The saturation field of the spin-½ Heisenberg orthogonal-dimer chain

Each cell n ∈ ℤ has spins aₙ, bₙ, cₙ and dₙ of length ½ (ħ = 1), and

H = H₀ − h Sᶻ_total, with H₀ = Σₙ [aₙ·bₙ + aₙ·cₙ + bₙ·dₙ + cₙ·dₙ + 1.5 (bₙ·cₙ + dₙ·aₙ₊₁)].

Bracket h_sat, the least h at which the polarized state is a ground state.

Upper bounds are rounded up, after adding a tiny safety margin.

The polarized state has ⟨H₀⟩ = 4 × 1/4 + 2 × 1.5 × 1/4 = 1.75 per cell. A magnon (one spin lowered by a step) of momentum k costs an eigenvalue of h + T, where the Hermitian matrix T has

T_aa = −1.75, T_bb = −1.75, T_cc = −1.75, T_dd = −1.75, T_ab = 0.5, T_ac = 0.5, T_ad = 0.75 e^(−ik), T_bc = 0.75, T_bd = 0.5, T_cd = 0.5.

With u = cos k, det(h + T) = (h − 2.5)(h³ − 4.5h² + 5h + 0.75u − 0.75). This is h(h − 2)(h − 2.5)² at k = 0 and (h − 1)(h − 3)(h − 2.5)(h − 0.5) at k = π. Over all k, the largest root in h occurs at k = π. Below it a magnon lowers the energy, so h_sat ≥ h₁ = 3, where det(h + T) = 0.375(u + 1).

For each spin let ν = ½ − Sᶻ and β = S⁺. Then, summing the quadratic form over sites, H = const + β†(h + T)β + V, with

V = Σₙ [ν(aₙ)ν(bₙ) + ν(aₙ)ν(cₙ) + ν(bₙ)ν(dₙ) + ν(cₙ)ν(dₙ) + 1.5 [ν(bₙ)ν(cₙ) + ν(dₙ)ν(aₙ₊₁)]].

At h = 3, with |A|² = A†A, β†(h + T)β = Σₙ [(1/20) |2a⁺ₙ + 5b⁺ₙ + 3c⁺ₙ + 2d⁺ₙ|² + (1/20) |a⁺ₙ + 4c⁺ₙ + d⁺ₙ|² + (3/4) |d⁺ₙ + a⁺ₙ₊₁|² + (1/4) |a⁺ₙ − d⁺ₙ|²]. Every part is nonnegative at h₁, so h_sat = h₁ exactly.

For comparison, H is the sum of the translates of

K = a₁·b₁ + a₁·c₁ + b₁·d₁ + c₁·d₁ + (3/2) (b₁·c₁ + d₁·a₂) − h[(1/2) (aᶻ₁ + aᶻ₂) + bᶻ₁ + cᶻ₁ + dᶻ₁],

whose polarized state lies below all its states with 1, 2, 3 and 4 magnons beyond h ≈ 3.00000, 2.694, 1.835 and 0.833 respectively (no larger number needs more than the highest of these), so h_sat ≤ 3.00001.

With coupling g on bₙ·cₙ + dₙ·aₙ₊₁, the cluster a₁…c₂ confirms each h₁ as h_sat to 0.00001:

g | h₁ | reached at
−1.5 | 2 | k = 0
0.375 | (19 + √265)/16 ≈ 2.2049 | k = π
0.75 | (11 + √73)/8 ≈ 2.4430 | k = π
2.25 | (17 + √145)/8 ≈ 3.6302 | k = π
3 | (5 + √13)/2 ≈ 4.3028 | k = π
4.5 | (13 + √97)/4 ≈ 5.7122 | k = π